The order of the low levels of BeHe⁴⁺ at R = 3 bohr

Two electrons move in the continuum around fixed nuclei: Be and He are a distance R apart, where R = 3. In atomic units Ĥ = h₁ + h₂ + 1/r₁₂, with h = −∇²/2 − 4/r_Be − 2/r_He. Energies omit the nuclear repulsion, 8/3 ≈ 2.667. The point group is C∞v, of whose rotations about the z axis only multiples of 45° are used to sort the states. Levels are numbered 1¹Σ⁺, 2¹Σ⁺, … in each sector. How much of their order can be proved?

Bounds are rounded outwards (lower ones down, upper ones up). Gaps come from the printed numbers.

The states of h below −1.18 are counted by the eigenvalues above 1 of its Birman–Schwinger kernel. Expanding that in 1300 Sturmians, with a bound on the rest, shows that eigenvalue number 19 is at most 0.946, so there are only 18: 8×σ + 4×π + δ. Gaussian orbitals |i⟩ approximate those, and 4×π + 8×σ + δ more allow for correlation. Bounds on their residuals prove h ≥ Σ eᵢ|i⟩⟨i| − 1.18(1 − P), where P projects on all 36. These are the main ones used below, with their radius about the centre of charge, their mean inverse distance from each kind of centre (which shows where they sit) and their e:

orbital | √⟨r²⟩ | ⟨1/r_Be⟩ | ⟨1/r_He⟩ | e
1σ | 1.09 | 4.00 | 0.33 | −8.668
2σ | 2.00 | 0.39 | 1.84 | −3.384
3σ | 1.40 | 0.94 | 0.66 | −2.793
1π | 1.62 | 1.00 | 0.33 | −2.653
4σ | 2.1 | 1.02 | 0.27 | −2.531
2π | 2.3 | 0.44 | 0.55 | −1.762
6σ | 3.0 | 0.39 | 0.44 | −1.540

Without repulsion a configuration has its bare energy, the sum of its e. A state with an electron outside P is only known to lie above −8.668 − 1.18 = −9.848, a ceiling on every bound from these orbitals. Bazley's projection restores part of the repulsion: by Cauchy–Schwarz, 1/r₁₂ is at least the operator that is (Q r₁₂ Q)⁻¹ on a set Q of configurations and 0 elsewhere, so that replacement lowers every level. Here Q holds all 1296 products, and the true Ĥ in the same space gives upper bounds (24 s). Each gap is relative to the level's distance below the one-electron ion at −8.667.

level | leading configuration (uncertified) | its bare energy | lower | upper | gap
1¹Σ⁺ | (1σ)² 98% | −8.668 − 8.668 = −17.336 | −15.138 | −14.982 | 2.5%
1³Σ⁺ | 1σ 2σ 98% | −8.668 − 3.384 = −12.052 | −11.690 | −11.687 | 0.099%
2¹Σ⁺ | 1σ 2σ 97% | −8.668 − 3.384 = −12.052 | −11.689 | −11.686 | 0.099%
2³Σ⁺ | 1σ 3σ 91% | −8.668 − 2.793 = −11.461 | −10.729 | −10.722 | 0.34%
3¹Σ⁺ | 1σ 3σ 88% | −8.668 − 2.793 = −11.461 | −10.648 | −10.626 | 1.1%
1³Π | 1σ 1π 92% | −8.668 − 2.653 = −11.321 | −10.504 | −10.495 | 0.49%
1¹Π | 1σ 1π 86% | −8.668 − 2.653 = −11.321 | −10.450 | −10.432 | 1.0%
3³Σ⁺ | 1σ 4σ 92% | −8.668 − 2.531 = −11.199 | −10.419 | −10.410 | 0.52%
4¹Σ⁺ | 1σ 4σ 89% | −8.668 − 2.531 = −11.199 | −10.339 | −10.316 | 1.4%
2³Π | 1σ 2π 90% | −8.668 − 1.762 = −10.430 | −10.024 | −10.007 | 1.3%
2¹Π | 1σ 2π 85% | −8.668 − 1.762 = −10.430 | −10.010 | −9.990 | 1.5%
4³Σ⁺ | 1σ 6σ 82% | −8.668 − 1.540 = −10.208 | −9.885 | −9.878 | 0.58%
5¹Σ⁺ | 1σ 6σ 79% | −8.668 − 1.540 = −10.208 | −9.881 | −9.873 | 0.66%

The same calculation puts every other level at −9.848 or above, so exactly 5·1 + 2·2 + 4·3 + 2·6 = 33 states lie lower, counting each level's spin and spatial degeneracy. The proved order is 1¹Σ⁺ < {1³Σ⁺, 2¹Σ⁺} < 2³Σ⁺ < 3¹Σ⁺ < 1³Π < 1¹Π < 3³Σ⁺ < 4¹Σ⁺ < {2³Π, 2¹Π} < {4³Σ⁺, 5¹Σ⁺}, with overlapping enclosures in braces.

Separate Temple–Lehmann bounds with correlated Gaussians narrow 1¹Σ⁺ to [−14.99026326, −14.99025746], 1³Σ⁺ to [−11.68800, −11.687882], 2¹Σ⁺ to [−11.68636, −11.68622], 2³Σ⁺ to [−10.72376, −10.72335], 1³Π to [−10.49750, −10.49639], 1¹Π to [−10.435607, −10.434680] and 3³Σ⁺ to [−10.41276, −10.41218]. That sharpens the order to 1¹Σ⁺ < 1³Σ⁺ < 2¹Σ⁺ < 2³Σ⁺ < 3¹Σ⁺ < 1³Π < 1¹Π < 3³Σ⁺ < 4¹Σ⁺ < {2³Π, 2¹Π} < {4³Σ⁺, 5¹Σ⁺}.

Where one configuration makes up at least half of both a triplet and a singlet of the same symmetry, the best of these enclosures test Hund's rule. The means are those of the pure configuration in each spin:

configuration | levels | ⟨r₁₂⟩ | ⟨1/r₁₂⟩ | singlet − triplet | lower level
1σ 2σ | 1³Σ⁺, 2¹Σ⁺ | 2.86, 2.86 | 0.381, 0.389 | [0.001522, 0.00178] | triplet
1σ 3σ | 2³Σ⁺, 3¹Σ⁺ | 1.62, 1.57 | 0.791, 0.934 | [0.07535, 0.09776] | triplet
1σ 1π | 1³Π, 1¹Π | 1.34, 1.28 | 0.904, 1.04 | [0.060783, 0.062820] | triplet
1σ 4σ | 3³Σ⁺, 4¹Σ⁺ | 1.44, 1.40 | 0.833, 0.999 | [0.07318, 0.09676] | triplet
1σ 2π | 2³Π, 2¹Π | 2.77, 2.76 | 0.432, 0.448 | [−0.003, 0.034] | undecided
1σ 6σ | 4³Σ⁺, 5¹Σ⁺ | 3.19, 3.19 | 0.378, 0.390 | [−0.003, 0.012] | undecided